Temple–Kato bounds from the top down for a quadratic-plus-quartic potential on the line

(a) A particle on the line has H = −d²/dx² + V with V = x⁴/5 + x² (ħ²/2m = 1). E₀ < E₁ < … are its levels among even states. Starting from a crude lower bound on E₂, enclose E₁ and then E₀.
(b) As in (a), with V = x⁴ + x².
(c) As in (a), with V = 2x⁴ + x².

Bounds are rounded outwards (lower ones down, upper ones up), and energy variances are rounded up. Gaps and percentages come from the rounded numbers as printed.

(a) By symmetry all formulas are written for x > 0.

The harmonic potential V₀ = 9x²/4 has levels eₙ = (3/2)(4n + 1). Since
  V − V₀ + 2 = x⁴/5 − 5x²/4 + 2 = (1/5)(x² − 25/8)² + 3/64 ≥ 0
min–max gives E₂ ≥ 27/2 − 2 = 23/2.

Write η for a state's mean energy and σ² for its variance. For χ = (x² − 3/8)φ with φ = e^(−3x²/4), (H − 6)χ = (x⁶/5 − 53x⁴/40 + 63x²/32 − 5/16)φ. Averaging over the normalized φ², ⟨xⁿ⁺²⟩/⟨xⁿ⟩ = (n + 1)/3, so ⟨x²⟩ = 1/3, ⟨x⁴⟩ = 1/3, ⟨x⁶⟩ = 5/9, ⟨x⁸⟩ = 35/27, ⟨x¹⁰⟩ = 35/9 and ⟨x¹²⟩ = 385/27. Then
  ‖χ‖² = ⟨x⁴ − 3x²/4 + 9/64⟩ = 1/3 − 1/4 + 9/64 = 43/192
  (χ, (H − 6)χ) = ⟨x⁸/5 − 7x⁶/5 + 789x⁴/320 − 269x²/256 + 15/128⟩ = 7/27 − 7/9 + 263/320 − 269/768 + 15/128 = 2429/34560
  ‖(H − 6)χ‖² = ⟨x¹²/25 − 53x¹⁰/100 + 4069x⁸/1600 − 3419x⁶/640 + 4817x⁴/1024 − 315x²/256 + 25/256⟩ = 77/135 − 371/180 + 28483/8640 − 3419/1152 + 4817/3072 − 105/256 + 25/256 = 479/5120
so η₁ = 6 + (2429/34560)/(43/192) = 48869/7740 and σ₁² = (479/5120)/(43/192) − (2429/7740)² < 0.32. As (H − E₁)(H − 23/2) ≥ 0, E₁ ≥ 48869/7740 − 0.32/(23/2 − 48869/7740) > 6.2521.

Now E₁ ≥ 25/4 serves in Temple's inequality for the lowest level. For ψ = φ = e^(−5x²/8), (H − 5/4)ψ = (x⁴/5 − 9x²/16)φ. Averaging over the normalized φ², ⟨xⁿ⁺²⟩/⟨xⁿ⟩ = 2(n + 1)/5, so ⟨x²⟩ = 2/5, ⟨x⁴⟩ = 12/25, ⟨x⁶⟩ = 24/25 and ⟨x⁸⟩ = 336/125. Then
  (ψ, (H − 5/4)ψ) = ⟨x⁴/5 − 9x²/16⟩ = 12/125 − 9/40 = −129/1000
  ‖(H − 5/4)ψ‖² = ⟨x⁸/25 − 9x⁶/40 + 81x⁴/256⟩ = 336/3125 − 27/125 + 243/1600 = 8679/200000
so η = 5/4 − 129/1000 = 1121/1000 and σ² = 8679/200000 − (129/1000)² < 0.0268. Thus E₀ ≥ 1121/1000 − 0.0268/(25/4 − 1121/1000) > 1.1157.

Since E₀ ≤ 1121/1000, also (H − 1121/1000)(H − E₁) ≥ 0, and χ gives Kato's E₁ ≤ 48869/7740 + 0.32/(48869/7740 − 1121/1000) < 6.3755.

So 1.1157 ≤ E₀ ≤ 1.1210, a gap of 0.47% of the zero-point energy. Numerically (uncertified) E₀ ≈ 1.11829. On the same scale the lower bound misses it by 0.23%, and the upper by 0.24%. The interval 6.2521 ≤ E₁ ≤ 6.3755, around the numerical 6.27725, is 2.4% of the numerical spacing.

(b) The harmonic potential V₀ = 4x² has levels eₙ = 2(4n + 1). Since
  V − V₀ + 9/4 = x⁴ − 3x² + 9/4 = (x² − 3/2)² ≥ 0
min–max gives E₂ ≥ 18 − 9/4 = 63/4.

For χ = (x² − 1/4)φ with φ = e^(−x²), (H − 9)χ = (x⁶ − 13x⁴/4 + 7x²/4 − 1/4)φ. Averaging over the normalized φ², ⟨xⁿ⁺²⟩/⟨xⁿ⟩ = (n + 1)/4, so ⟨x²⟩ = 1/4, ⟨x⁴⟩ = 3/16, ⟨x⁶⟩ = 15/64, ⟨x⁸⟩ = 105/256, ⟨x¹⁰⟩ = 945/1024 and ⟨x¹²⟩ = 10395/4096. Then
  ‖χ‖² = ⟨x⁴ − x²/2 + 1/16⟩ = 3/16 − 1/8 + 1/16 = 1/8
  (χ, (H − 9)χ) = ⟨x⁸ − 7x⁶/2 + 41x⁴/16 − 11x²/16 + 1/16⟩ = 105/256 − 105/128 + 123/256 − 11/64 + 1/16 = −5/128
  ‖(H − 9)χ‖² = ⟨x¹² − 13x¹⁰/2 + 225x⁸/16 − 95x⁶/8 + 75x⁴/16 − 7x²/8 + 1/16⟩ = 10395/4096 − 12285/2048 + 23625/4096 − 1425/512 + 225/256 − 7/32 + 1/16 = 505/2048
so η₁ = 9 + (−5/128)/(1/8) = 139/16 and σ₁² = (505/2048)/(1/8) − (5/16)² = 15/8. As (H − E₁)(H − 63/4) ≥ 0, E₁ ≥ 139/16 − (15/8)/(63/4 − 139/16) = 15227/1808 > 8.4220.

Now E₁ ≥ 25/3 serves in Temple's inequality for the lowest level. For ψ = φ = e^(−5x²/6), (H − 5/3)ψ = (x⁴ − 16x²/9)φ. Averaging over the normalized φ², ⟨xⁿ⁺²⟩/⟨xⁿ⟩ = 3(n + 1)/10, so ⟨x²⟩ = 3/10, ⟨x⁴⟩ = 27/100, ⟨x⁶⟩ = 81/200 and ⟨x⁸⟩ = 1701/2000. Then
  (ψ, (H − 5/3)ψ) = ⟨x⁴ − 16x²/9⟩ = 27/100 − 8/15 = −79/300
  ‖(H − 5/3)ψ‖² = ⟨x⁸ − 32x⁶/9 + 256x⁴/81⟩ = 1701/2000 − 36/25 + 64/75 = 1583/6000
so η = 5/3 − 79/300 = 421/300 and σ² = 1583/6000 − (79/300)² = 1094/5625. Thus E₀ ≥ 421/300 − (1094/5625)/(25/3 − 421/300) > 1.3752.

Since E₀ ≤ 421/300, also (H − 421/300)(H − E₁) ≥ 0, and χ gives Kato's E₁ ≤ 139/16 + (15/8)/(139/16 − 421/300) < 8.9450.

So 1.3752 ≤ E₀ ≤ 1.4034, a gap of 2.0% of the zero-point energy. Numerically (uncertified) E₀ ≈ 1.39235. On the same scale the lower bound misses it by 1.2%, and the upper by 0.79%. The interval 8.4220 ≤ E₁ ≤ 8.9450, around the numerical 8.65505, is 7.2% of the numerical spacing.

(c) The harmonic potential V₀ = 9x² has levels eₙ = 3(4n + 1). Since
  V − V₀ + 8 = 2x⁴ − 8x² + 8 = 2(x² − 2)² ≥ 0
min–max gives E₂ ≥ 27 − 8 = 19.

For χ = (x² − 1/4)φ with φ = e^(−5x²/4), (H − 10)χ = (2x⁶ − 23x⁴/4 + 61x²/16 − 1/8)φ. Averaging over the normalized φ², ⟨xⁿ⁺²⟩/⟨xⁿ⟩ = (n + 1)/5, so ⟨x²⟩ = 1/5, ⟨x⁴⟩ = 3/25, ⟨x⁶⟩ = 3/25, ⟨x⁸⟩ = 21/125, ⟨x¹⁰⟩ = 189/625 and ⟨x¹²⟩ = 2079/3125. Then
  ‖χ‖² = ⟨x⁴ − x²/2 + 1/16⟩ = 3/25 − 1/10 + 1/16 = 33/400
  (χ, (H − 10)χ) = ⟨2x⁸ − 25x⁶/4 + 21x⁴/4 − 69x²/64 + 1/32⟩ = 42/125 − 3/4 + 63/100 − 69/320 + 1/32 = 253/8000
  ‖(H − 10)χ‖² = ⟨4x¹² − 23x¹⁰ + 773x⁸/16 − 1419x⁶/32 + 4089x⁴/256 − 61x²/64 + 1/64⟩ = 8316/3125 − 4347/625 + 16233/2000 − 4257/800 + 12267/6400 − 61/320 + 1/64 = 194311/800000
so η₁ = 10 + (253/8000)/(33/400) = 623/60 and σ₁² = (194311/800000)/(33/400) − (23/60)² < 2.8. As (H − E₁)(H − 19) ≥ 0, E₁ ≥ 623/60 − 2.8/(19 − 623/60) > 10.0583.

Now E₁ ≥ 10 serves in Temple's inequality for the lowest level. For ψ = (1 + 2x²/3)φ with φ = e^(−3x²/2), (H − 2)ψ = (4x⁶/3 − 10x⁴/3 + 2x²/3 − 1/3)φ. Averaging over the normalized φ², ⟨xⁿ⁺²⟩/⟨xⁿ⟩ = (n + 1)/6, so ⟨x²⟩ = 1/6, ⟨x⁴⟩ = 1/12, ⟨x⁶⟩ = 5/72, ⟨x⁸⟩ = 35/432, ⟨x¹⁰⟩ = 35/288 and ⟨x¹²⟩ = 385/1728. Then
  ‖ψ‖² = ⟨4x⁴/9 + 4x²/3 + 1⟩ = 1/27 + 2/9 + 1 = 34/27
  (ψ, (H − 2)ψ) = ⟨8x⁸/9 − 8x⁶/9 − 26x⁴/9 + 4x²/9 − 1/3⟩ = 35/486 − 5/81 − 13/54 + 2/27 − 1/3 = −119/243
  ‖(H − 2)ψ‖² = ⟨16x¹²/9 − 80x¹⁰/9 + 116x⁸/9 − 16x⁶/3 + 8x⁴/3 − 4x²/9 + 1/9⟩ = 385/972 − 175/162 + 1015/972 − 10/27 + 2/9 − 2/27 + 1/9 = 121/486
so η = 2 + (−119/243)/(34/27) = 29/18 and σ² = (121/486)/(34/27) − (7/18)² = 64/1377. Thus E₀ ≥ 29/18 − (64/1377)/(10 − 29/18) = 8243/5134 > 1.6055.

Since E₀ ≤ 29/18, also (H − 29/18)(H − E₁) ≥ 0, and χ gives Kato's E₁ ≤ 623/60 + 2.8/(623/60 − 29/18) < 10.7026.

So 1.6055 ≤ E₀ ≤ 1.6112, a gap of 0.35% of the zero-point energy. Numerically (uncertified) E₀ ≈ 1.60754. On the same scale the lower bound misses it by 0.13%, and the upper by 0.23%. The interval 10.0583 ≤ E₁ ≤ 10.7026, around the numerical 10.35858, is 7.4% of the numerical spacing.